Building a superpotential for a soft-core van der Waals well in two dimensions, one function at a time

In the continuum in two dimensions, H = −∇² + V(r) (ħ = 1, mass ½), with V(r) = −50/(1 + r⁶). Bound the lowest level E with m = 0 and with |m| = 1 by factorizing H. Errors are relative to the binding energy.

Bounds are rounded outwards (lower ones down, upper ones up). Errors come from the printed numbers, unless stated otherwise.

For m = 0 and any φ(r), let A = d/dr − 1/(2r) + φ. On reduced radial functions H = A†A + L, where L = V + φ′ + φ/r − φ², so E ≥ inf L (Barta), as A†A ≥ 0. If the solution of Au = 0 has a finite norm and energy, it gives the upper bound ⟨L⟩. Maximizing inf L is a convex problem. Of 27 candidate terms, each step adds the one that does best and can be rounded and proved in interval arithmetic, with near ties going to the shorter formula. A few of the others, picked by rank, are compared with it, using unrounded and uncertified optima. The tables give each step's bounds, L at a few radii, and the time to round and prove the lower bound. Errors are measured from the middle of the node count's interval.

1. Alone, r/√(1 + r²) leaves an error of 6.1%. Using r/(1 + r²) instead would make it 1.3 times as large, and using r e^(−r) instead would make it 1.4 times as large. With φ = 4r/√(1 + r²), L = 8/√(1 + r²) − 16r²/(1 + r²) − 4r²/(1 + r²)^(3/2) − 50/(1 + r⁶) ≥ −46.2, tightest at r ≈ 0.56. Here u = √r exp(−4√(1 + r²)).
2. Adding r e^(−4r²) removes 49% of the error. That gain would be 97% as large with r/√(0.25 + r²), under 1% with 1/√r and under 1% with a constant. With φ = 5r/√(1 + r²) − 2.4r e^(−4r²), L = 10/√(1 + r²) − 25r²/(1 + r²) − 5r²/(1 + r²)^(3/2) − 50/(1 + r⁶) − 4.8e^(−4r²) + 19.2r²e^(−4r²) + 24r²e^(−4r²)/√(1 + r²) − 5.76r²e^(−8r²) ≥ −44.9, tightest at r ≈ 0 and 0.60. Here u = √r exp(−5√(1 + r²) − 0.3e^(−4r²)).
3. Adding r e^(−5r) removes 29% of the error. That gain would be about as large with r/√(0.04 + r²), 49% with e^(−r) and under 1% with 1/r. With φ = 5.5r/√(1 + r²) − 4r e^(−4r²) + 3r e^(−5r), L = 11/√(1 + r²) − 30.25r²/(1 + r²) − 5.5r²/(1 + r²)^(3/2) − 50/(1 + r⁶) + 6e^(−5r) − 15r e^(−5r) − 33r²e^(−5r)/√(1 + r²) − 9r²e^(−10r) − 8e^(−4r²) + 32r²e^(−4r²) + 44r²e^(−4r²)/√(1 + r²) + 24r²e^(−r(5 + 4r)) − 16r²e^(−8r²) ≥ −44.51, tightest at r ≈ 0.18 and 0.64.

A validated node count gives −43.563 < E < −43.562.
step | lower | error | upper | error | L(0.04) | L(0.2) | L(0.41) | L(0.65) | L(1) | time
1 | −46.2 | 6.1% | −42.5 | 2.4% | −42.0 | −42.9 | −45.2 | −45.5 | −28.8 | 20 ms
2 | −44.9 | 3.1% | −43.15 | 0.95% | −44.8 | −44.1 | −43.9 | −44.7 | −31.6 | 0.2 s
3 | −44.51 | 2.2% | −43.34 | 0.51% | −42.52 | −44.42 | −43.66 | −44.49 | −33.50 | 50 ms

Refitting without one term multiplies the final unrounded error by 6.4 (r/√(1 + r²)), 2.5 (r e^(−4r²)) and 1.4 (r e^(−5r)). At step 3 the dual optimum (uncertified), the lowest-energy distribution that these terms can't rule out, puts probabilities 0.433 and 0.567 at r ≈ 0.208 and 0.636. Its ⟨r⟩ ≈ 0.451 and ⟨V⟩ ≈ −48.2 compare with the true 0.428 and −48.0.

For |m| = 1, L = V + φ′ + 3φ/r − φ².

1. Alone, r/(4 + r²) leaves an error of 9.1%. Using r e^(−0.25r²) instead would make it about the same, and using r/√(1 + r²) instead would make it 1.2 times as large. With φ = 20r/(4 + r²), L = 80/(4 + r²) − 440r²/(4 + r²)² − 50/(1 + r⁶) ≥ −38, tightest at r ≈ 0.64. Here u = r^(3/2) (4 + r²)⁻¹⁰.
2. Adding r/√(0.25 + r²) removes 44% of the error. That gain would be 87% as large with r e^(−4r²). With φ = 38r/(4 + r²) − 3r/√(0.25 + r²), L = −12/√(0.25 + r²) − 9r²/(0.25 + r²) + 152/(4 + r²) + 3r²/(0.25 + r²)^(3/2) + 228r²/((4 + r²)√(0.25 + r²)) − 1520r²/(4 + r²)² − 50/(1 + r⁶) ≥ −36.6, tightest at r ≈ 0.69.
3. Adding e^(−0.5r) removes 40% of the error. That gain would be 97% as large with 1/(2 + r). With φ = 48r/(4 + r²) − 5.8r/√(0.25 + r²) + 0.8e^(−0.5r), φ′ = −48(2 + r)(r − 2)/(4 + r²)² − 11.6/(1 + 4r²)^(3/2) − 0.4e^(−0.5r) and L ≥ −35.9, tightest at r ≈ 0.66.

A validated node count gives −34.830 < E < −34.829.
step | lower | error | upper | error | L(0.2) | L(0.38) | L(0.58) | L(0.8) | L(1) | time
1 | −38 | 9.1% | −34.20 | 1.8% | −31.3 | −34.2 | −37.6 | −35.5 | −26.6 | 10 ms
2 | −36.6 | 5.1% | u ∉ L² | – | −34.7 | −34.0 | −35.8 | −35.6 | −30.4 | 30 ms
3 | −35.9 | 3.1% | u ∉ L² | – | −34.7 | −35.4 | −35.7 | −34.7 | −29.8 | 60 ms

These factorizations alone put the excitation energy between 7.4 and 10.4.